Sharing out the kinetic energy in H₁₁¹⁰⁺ as a centred octahedron with a larger concentric tetrahedron

Nucleus 1 (charge 1) is at the origin; nuclei 2–7 (charge 1) are 1.2 from the origin along ±x, ±y and ±z; nuclei 8–11 (charge 1) are 1.8 from the origin along (1,1,1), (1,−1,−1), (−1,1,−1) and (−1,−1,1). They are held fixed. An electron in ℝ³, at distances r₁, …, r₁₁ from them, has H = −½Δ − 1/r₁ − … − 1/r₁₁ in atomic units. How well do fragments of fewer than 11 nuclei bound its ground energy E from below?

Bounds are rounded outwards (lower ones down, upper ones up). Gaps, and the percentages of them closed, come from the printed bounds.

The point group Td makes the sites within {2–7} and {8–11} equivalent. The distances are
site | to 1 | to 2–7 | to 8–11
1 | – | 1.2 (×6) | 1.8 (×4)
2 | 1.2 | 1.70 (×4), 2.4 | 1.48 (×2), 2.68 (×2)
8 | 1.8 | 1.48 (×3), 2.68 (×3) | 2.94 (×3)

If H is an average of Hamiltonians with charges on fewer sites, E is at least the average of their ground energies, since H's ground state is a trial state for each of these fragments. If each fragment's weight is shared among its images under Td, it's enough to match the total charges 1 on {1}, 6 on {2–7} and 4 on {8–11}. Single atoms do best with charge 11 each and the weights 1/11, 6/11 and 4/11, which gives E ≥ −60.5. For more sites, a search with linear programs picks weights, and charges in steps of 0.5. Beyond pairs it skips some sets of sites, favouring the most spread out. Pairs are certified in spheroidal coordinates, larger fragments by Birman–Schwinger.

With nearest-neighbour pairs:
−½Δ − 3.5/r₁ − 6/r₂ (sites 1.2 apart) ≥ −20.93, weight 2/11
−½Δ − 4/r₁ − 6/r₂ ≥ −21.35, weight 1/11
−½Δ − 6/r₂ − 5.5/r₈ (sites 1.48 apart) ≥ −21.74, weight 8/11
The charges add up: (2/11)(3.5) + (1/11)(4) = 1 on {1}; (2/11)(6) + (1/11)(6) + (8/11)(6) = 6 on {2–7}; (8/11)(5.5) = 4 on {8–11}. So E ≥ −(2/11)(20.93) − (1/11)(21.35) − (8/11)(21.74) ≥ −21.56.

With all pairs:
−½Δ − 5.5/r₁ − 5.5/r₈ (sites 1.8 apart) ≥ −18.20, weight 2/11
−½Δ − 5.5/r₂ − 5.5/r₇ (sites 2.4 apart) ≥ −17.42, weight 3/11
−½Δ − 5.5/r₂ − 5.5/r₁₀ (sites 2.68 apart) ≥ −17.19, weight 6/11
The charges add up: (2/11)(5.5) = 1 on {1}; (3/11)(11) + (6/11)(5.5) = 6 on {2–7}; (2/11)(5.5) + (6/11)(5.5) = 4 on {8–11}. So E ≥ −(2/11)(18.20) − (3/11)(17.42) − (6/11)(17.19) ≥ −17.44.

With triples:
−½Δ − 3.5/r₁ − 3.5/r₈ − 3.5/r₉ (sites 1.8, 1.8, 2.94 apart) ≥ −10.11, weight 2/7
−½Δ − 3.5/r₂ − 3.5/r₃ − 3.5/r₆ (sites 1.70, 1.70, 2.4 apart) ≥ −10.39, weight 2/21
−½Δ − 4/r₂ − 4/r₃ − 4/r₆ ≥ −12.84, weight 1/3
−½Δ − 3.5/r₂ − 3.5/r₁₀ − 3.5/r₁₁ (sites 2.68, 2.68, 2.94 apart) ≥ −8.85, weight 2/7
The charges add up: (2/7)(3.5) = 1 on {1}; (2/21)(10.5) + (1/3)(12) + (2/7)(3.5) = 6 on {2–7}; (2/7)(7) + (2/7)(7) = 4 on {8–11}. So E ≥ −(2/7)(10.11) − (2/21)(10.39) − (1/3)(12.84) − (2/7)(8.85) ≥ −10.69.

With quadruples:
−½Δ − 2.5/r₁ − 2.5/r₂ − 3/r₁₀ − 3/r₁₁ (sites 1.2, 1.8, 1.8, 2.68, 2.68, 2.94 apart) ≥ −8.71, weight 2/5
−½Δ − 3.5/r₂ − 3.5/r₃ − 3.5/r₆ (sites 1.70, 1.70, 2.4 apart) ≥ −10.39, weight 34/105
−½Δ − 2.5/r₂ − 2.5/r₇ − 2.5/r₈ − 2.5/r₁₀ (sites 2.4, 1.48, 2.68, 2.68, 1.48, 2.94 apart) ≥ −7.22, weight 2/35
−½Δ − 3/r₂ − 3/r₇ − 3/r₈ − 3/r₁₀ ≥ −9.31, weight 23/105
The charges add up: (2/5)(2.5) = 1 on {1}; (2/5)(2.5) + (34/105)(10.5) + (2/35)(5) + (23/105)(6) = 6 on {2–7}; (2/5)(6) + (2/35)(5) + (23/105)(6) = 4 on {8–11}. So E ≥ −(2/5)(8.71) − (34/105)(10.39) − (2/35)(7.22) − (23/105)(9.31) ≥ −9.31.

All 11 nuclei together, with 18 Sturmian shells each, give −7.3616 ≤ E ≤ −7.3598 in 2.9 s. Gaps are measured from −7.3598.
fragments | site sets tried | lower | gap/(−E) | previous gap closed | added time
atoms | 3 | −60.5 | 722% | – | –
nearest-neighbour pairs | 2 | −21.56 | 193% | 73% | 0.5 s
all pairs | 7 | −17.44 | 137% | 29% | 0.3 s
triples | 9 | −10.69 | 45% | 67% | 25 s
quadruples | 9 | −9.31 | 26% | 41% | 24 s

By weight, the chosen pairs are 2.44 apart, against 1.99 over all 55 pairs. Searching again without one pair and its equivalents takes −17.44 to −17.72 for {1,8}, −17.71 for {2,7} and −17.45 for {2,10}. The pair bound lets each fragment choose its own state, with these uncertified moments:
state | ⟨−½Δ⟩ | ⟨1/r⟩ at 1 | ⟨1/r⟩ at 2–7 | ⟨1/r⟩ at 8–11
{1,8}, charges 5.5, 5.5 | 15.0 | 3.02 | – | 3.02
{2,7}, charges 5.5, 5.5 | 15.1 | – | 2.96 | –
{2,10}, charges 5.5, 5.5 | 15.1 | – | 2.94 | 2.94
all 11 | 1.2 | 1.49 | 0.812 | 0.557
On average they pay 15.1 of kinetic energy for 32.5 of attraction, where the real state pays 1.2 for 8.6.

The nuclei repel by at least 30.18, so the −21.56 from nearest-neighbour pairs, unlike the atoms' bound, puts this geometry above −0.5, the energy of hydrogen and 10 distant bare nuclei.